Sums of squares for the gap of a 6-state chain with a matrix-product ground state

On an infinite chain with the states |0⟩, |1⟩, |2⟩, |3⟩, |4⟩, |5⟩, Ω has amplitudes ⋯A(s₁)A(s₂)⋯, where
A(0) = [[0,0,0], [0,0,1], [0,0,0]]
A(1) = [[0,1,0], [0,0,1], [0,0,0]]
A(2) = [[1,0,0], [0,1,0], [0,0,0]]
A(3) = [[0,0,1], [0,0,0], [0,0,0]]
A(4) = [[0,0,0], [0,0,0], [0,1,0]]
A(5) = [[0,0,0], [2,0,0], [0,1,0]]
In H = Σhᵢ, each h = 3P₁ + 3P₂ + 2P₃ + 2P₄ + P₅ + 3P₆ acts on 2 adjacent sites. The P's project on the spans of these orthogonal vectors (squared norms in brackets):
P₁: φ₁ = |00⟩ (1); φ₂ = |01⟩ (1); φ₃ = |02⟩ (1); φ₄ = |03⟩ (1); φ₅ = |13⟩ (1); φ₆ = |24⟩ (1); φ₇ = |30⟩ (1); φ₈ = |31⟩ (1); φ₉ = |32⟩ (1); φ₁₀ = |33⟩ (1); φ₁₁ = |43⟩ (1); φ₁₂ = |44⟩ (1); φ₁₃ = |54⟩ (1)
P₂: φ₁₄ = |04⟩ − |05⟩ (2); φ₁₅ = |40⟩ − |41⟩ (2); φ₁₆ = |04⟩ + |05⟩ + |50⟩ − |51⟩ (4); φ₁₇ = |14⟩ + |15⟩ − 2|22⟩ (6); φ₁₈ = |04⟩ + |05⟩ + 2|40⟩ + 2|41⟩ − 3|50⟩ − |51⟩ (20); φ₁₉ = 6|04⟩ + 6|05⟩ − 25|14⟩ + 5|15⟩ − 10|22⟩ − 3|40⟩ − 3|41⟩ − 3|50⟩ + 9|51⟩ (930)
P₃: φ₂₀ = |10⟩ − |11⟩ (2); φ₂₁ = |10⟩ + |11⟩ − 2|23⟩ (6)
P₄: φ₂₂ = |12⟩ − |34⟩ (2); φ₂₃ = |20⟩ − |21⟩ + |35⟩ (3); φ₂₄ = |12⟩ + 2|20⟩ + |34⟩ − 2|35⟩ − |53⟩ (11); φ₂₅ = 15|12⟩ − 14|20⟩ − 22|21⟩ + 15|34⟩ − 8|35⟩ + 18|53⟩ (1518)
P₅: φ₂₆ = |25⟩ + |42⟩ − |52⟩ (3)
P₆: φ₂₇ = |45⟩ − |55⟩ (2)
Bound the bulk gap Δ.

All bounds are rounded outwards (lower ones down, upper ones up). The percentage width comes from the printed bounds, as does the percentage after “at least”, which is rounded down.

The entries of A(s₁)A(s₂) give the 2-site states that occur in Ω:
(1,1): 2|15⟩ + |22⟩
(1,2): |12⟩ + |21⟩ + |34⟩ + |35⟩
(1,3): |10⟩ + |11⟩ + |23⟩
(2,1): 2|25⟩ + 2|52⟩
(2,2): |04⟩ + |05⟩ + |14⟩ + |15⟩ + |22⟩ + 2|51⟩
(2,3): |20⟩ + |21⟩ + 2|53⟩
(3,1): 2|45⟩ + 2|55⟩
(3,2): |42⟩ + |52⟩
(3,3): |40⟩ + |41⟩ + |50⟩ + |51⟩
They span 9 of 36 dimensions. Products of length 2 span all 3×3 matrices and 3 sites have exactly 9 zero-energy states. So on any longer stretch those differ only by their end indices, and Ω is the infinite chain's only one.

The transfer map E(X) = ΣA(s)XA(s)ᵀ is [[1,1,1], [4,1,2], [0,2,0]] on X₁₁,X₂₂,X₃₃, [[1,1], [2,0]] on X₁₂,X₂₃ (likewise transposed) and 0 on X₁₃ (likewise transposed). From (x + 1)⁴x²(x − 2)²(x − 4) = 0 its top eigenvalue is λ = 4, with left eigenvector L = diag(8, 6, 5) and right R = diag(1, 2, 1). The next in modulus is 2, so the correlation length is 1.44.

Upper bound. Superpose, with phases zˣ = e^(ikx), the states in which site x has B in place of A, where B(0) = 0, B(1) = 0, B(2) = e₁₂, B(3) = 0, B(4) = e₂₂, B(5) = 3e₂₂ in matrix units eᵢⱼ. A term of H feels only the copies with B under it, and each φ with N ≠ 0 contributes:
φ | N = ⟨φ|BA + zAB⟩ | weight × tr(N†LNR)/‖φ‖²
φ₆ | ze₂₂ | 36
φ₁₂ | ze₃₂ | 30
φ₁₃ | ze₃₂ | 30
φ₁₇ | (−2+2z)e₁₂ | 64 − 64 cos k
φ₁₈ | −8e₂₃ | 288/5
φ₁₉ | (−10−20z)e₁₂ + 12e₂₃ | 4432/155 + (640/31) cos k
φ₂₄ | 2e₁₃ | 64/11
φ₂₅ | −36e₁₃ | 3456/253
φ₂₆ | 2e₁₁ + (−2+z)e₂₂ | 92/3 − 16 cos k
φ₂₇ | −4e₂₁ | 144
The sum 440.34 − (1840/31) cos k, over λ²tr(LR) = 400, is the energy per site: 0.9525 at k = 0. Copies 0,1,2,3 sites apart overlap by 34/25, 11/50, 11/40, 77/800, and the Fourier sum of all overlaps is the squared norm per site, 346/125. So Δ ≤ 0.345. The single mode Σₓe^(ikx)(Oₓ − ⟨O⟩)Ω with O = |5⟩⟨2| and k = 0 gives 1.12. Optimizing B on 1, 2 sites (45, 270 parameters, 0.1 s) gives Δ ≤ 0.341, 0.313 at k = 0.

Lower bounds. Let εₘ be the least nonzero level of m consecutive terms with open ends. Terms more than 1 apart commute, so their products are ≥ 0, and ‖h‖ ≤ 3. Squaring the block and adding its translates, as Knabe did, then gives Δ ≥ (mεₘ − 3)/(m − 1), which no length below makes positive. More flexibly, a semidefinite program makes Σᵢⱼhᵢhⱼ/(m − |i − j|) − γΣhᵢ/m + Y⊗1 − 1⊗Y ≥ 0 on the block, where Y acts on the excited states of m − 1 terms, within each class of strings that they connect. Over all translates Y cancels and only distant products are missing, so H² ≥ γH and Δ ≥ γ.
m | largest matrix | εₘ ≥ | unknowns in Y | γ | seconds
2 | 39 | 0.4235 | 49 | fails (≈ −0.55) | 0.08
3 | 218 | 0.3885 | 2487 | 0.263 | 9

What mattered at m = 3. Each version of that inequality is limited by a worst block state (uncertified), whose products at distance 0, 1, … add up to about the best γ, in units of its energy. With Y = 0 it has 15, 50, 35% of its energy on successive terms, whereas Y forces equal shares.
version | % of its energy in the leading parts of h | products by distance | γ
Y = 0 | P₆: 40, P₁: 35, P₅: 25 | 2.492, −3.083, 0.037 | none
no products beyond distance 1 | P₂: 40, P₄: 35, P₅: 15, P₁: 4, the rest: 6 | 2.331, −2.424 | none
full | P₂: 27, P₆: 24, P₁: 19, P₅: 16, the rest: 14 | 2.532, −2.368, 0.100 | 0.263
The best trial state puts 24, 28, <1, 6, 11, 31% of its energy in P₁, P₂, P₃, P₄, P₅, P₆.

So 0.263 ≤ Δ ≤ 0.313, a width of 16% of the upper bound. The level ε₃ exceeds Δ by at least 24%. A ring of 5 sites has gap 0.305 (uncertified).